The spin population of Ti in triplet TiH₂ from energy bounds alone

TiH₂ lies in the yz plane, with z pointing from Ti along the bisector of its two equal bonds. It has Ti–H = 1.76 Å and ∠HTiH = 126°. Ĥ is the Coulomb Hamiltonian of 6 electrons (18 more are frozen) in 8 orbitals: 6a₁² 3b₂² 7a₁¹ 8a₁¹ of Hartree–Fock (ROHF) in def2-TZVP, and the 4 virtual combinations closest to the MINAO space. Its rounded integrals define a finite-basis problem, not the continuum one. Energies are in mEh, with totals counted from E(ROHF) = −849.517 Eh. The spin-averaged Fock levels are 6a₁ −403 (63% on H), 3b₂ −357 (89% on H), 7a₁ −87 (100% on Ti), 8a₁ −79 (100% on Ti), 3b₁ 194 (100% on Ti), 1a₂ 197 (100% on Ti), 9a₁ 225 (65% on Ti) and 4b₂ 233 (90% on Ti). Percentages are uncertified weights of orbitals on sets of like atoms and, below, of vectors in excitations i → a of the ROHF determinant (only the largest are listed).

ψ is the lowest of 366 ³A₁ states (in C₂v), and A is the spin population of Ti, n↑ − n↓ on that atom for the largest S_z. Operators are projected on these states. Atomic orbitals are the valence MINAO functions, projected on the active orbitals and Löwdin-orthogonalized. Enclose ⟨A⟩ in ψ from the concavity of the lowest energy of Ĥ + λA, using a sharp floor under the second level and these trial states, found anew at each λ in fixed orbitals: Ritz vectors in the Hartree–Fock determinant's Krylov spaces. Bounds are rounded outwards. Widths are taken from the printed bounds; other table entries, intermediate steps and diagnostics use unrounded values.

As exceptions, the worked example's bounds on ⟨A⟩, its δ, each λ* and ratios quoted in the text come from the printed numbers. The Ritz bound U is rounded up, and Temple's L down.

Shell by shell, ROHF gives 0.999 (7a₁) + 1.000 (8a₁) ≈ 2.00. A's spectrum lies between A₋ = 0 and A₊ = 4. With ψ as a trial state, the lowest ³A₁ level of Ĥ + λ(A − 2) obeys E₀(λ) ≤ E₀(0) + λ(⟨A⟩ − 2). So ⟨A⟩ is enclosed by a Ritz bound U ≥ E₀(0) and Temple's L = E − σ²/(β − E) ≤ E₀(±λ), where E and σ are a trial state's mean energy and spread. β is the second level (at λ = 0, 70% 3b₂ 7a₁ → 3b₁ 1a₂) rounded down, and is proved by an untimed Cholesky factorization after lifting the lowest state. λ is in mEh.

Krylov 4 (4 functions) has U = −14.64. At λ = 20, L = −13.317 − 15.591²/(162 + 13.317) ≈ −14.71, so ⟨A⟩ ≥ 2 + (−14.71 + 14.64)/20 ≈ 1.99. At λ = −50, L = −21.620 − 21.720²/(128 + 21.620) ≈ −24.78, so ⟨A⟩ ≤ 2 + (−14.64 + 24.78)/50 ≈ 2.21.
λ | E | σ | β | L | ⟨A⟩
−200 | −65.70 | 46.2 | 25 | −89.22 | ≤ 2.38
−100 | −32.92 | 27.9 | 96 | −38.95 | ≤ 2.25
−50 | −21.62 | 21.7 | 128 | −24.78 | ≤ 2.21
−20 | −16.85 | 18.6 | 145 | −18.99 | ≤ 2.22
−10 | −15.64 | 17.7 | 151 | −17.52 | ≤ 2.29
0 | −14.65 | 16.8 | 156 | −16.30 | –
5 | −14.23 | 16.4 | 158 | −15.79 | ≥ 1.77
10 | −13.87 | 16.0 | 160 | −15.35 | ≥ 1.92
20 | −13.32 | 15.6 | 162 | −14.71 | ≥ 1.99
50 | −13.13 | 17.1 | 133 | −15.14 | ≥ 1.99
100 | −18.77 | 28.8 | 77 | −27.45 | ≥ 1.87

Summed over excited states, the uncertified curvature −E₀″(0) is χ = 2×0.104²/199 (20% 3b₂ 7a₁ → 3b₁ 1a₂) + 2×0.231²/221 (36% 3b₂ 7a₁ → 3b₁ 1a₂) + 2×0.216²/249 (32% 3b₂ → 4b₂) + 2×0.286²/357 (46% 6a₁ → 9a₁) + … ≈ 0.00231. If the uncertainty δ = U − L(0) = 1.66 and χ stayed constant, ±λ would give a width of 2δ/λ + χλ, which is least, 0.18, at λ* = √(3.32/0.00231) ≈ 38. Of the actual 0.22, rounding aside, about 46% comes from the errors of L, 38% from curvature and the rest from the error of U. Upper bounds E cannot replace L: doing so at λ = ±2 would claim [2.0867, 2.0911], and miss the true 2.0937.

For each trial space, trying round λ in a range set by λ*, the excitation gap and A's spread, and with the width in units of 0.0947, the distance from ROHF's 1.9990 to the uncertified true 2.0937:
trial | dimension | ms each | δ | λ* | best λ tried | lower | upper | width
ROHF | 1 | <0.1 | 66 | 240 | ±100 | 0.6 | 3.8 | 34
Krylov 2 | 2 | 0.3 | 7.8 | 82 | ±50 | 1.87 | 2.45 | 6.1
Krylov 4 | 4 | 0.5 | 1.7 | 38 | 20, −50 | 1.99 | 2.21 | 2.3
Krylov 6 | 6 | 0.8 | 0.38 | 18 | ±20 | 2.052 | 2.140 | 0.93
Krylov 8 | 8 | 1 | 0.024 | 4.6 | ±5 | 2.083 | 2.105 | 0.23
Krylov 12 | 12 | 1 | 0.00044 | 0.62 | ±0.5 | 2.0922 | 2.0952 | 0.032

From Krylov 4 to Krylov 12, δ shrinks 3900-fold and the width 73-fold. The ROHF value, 1.99897, is first excluded by Krylov 6, and Krylov 12 proves that correlation in this space raises ⟨A⟩ by 0.0932 to 0.0963. ⟨A⟩ is positive, as ROHF is the first to prove. Of the uncertified shift, 0.0947, changes of spin occupation (chiefly 3b₂ −0.003, 7a₁ −0.007, 8a₁ −0.012, 9a₁ +0.013 and 4b₂ +0.005) supply −0.0039. The other 0.0986 is off-diagonal, A_pq times the spin density matrix, with its largest terms from 6a₁–9a₁ (2×0.479×0.0754 ≈ 0.072) and 3b₂–4b₂ (2×0.300×0.0438 ≈ 0.026).

Varying Ti–H, with new orbitals but λ kept near its best value above, Krylov 12 gives:
Ti–H | ROHF value | β − U | δ | λ | lower | upper
1.50 Å | 1.999 | 178 | 0.00078 | ±1 | 2.1027 | 2.1069
1.76 Å | 1.999 | 171 | 0.00044 | ±0.5 | 2.0922 | 2.0952
1.90 Å | 1.999 | 165 | 0.00043 | ±0.5 | 2.0879 | 2.0909
2.10 Å | 1.999 | 153 | 0.00077 | ±1 | 2.0833 | 2.0874

So ⟨A⟩ falls at each step from 1.50 Å to 2.10 Å.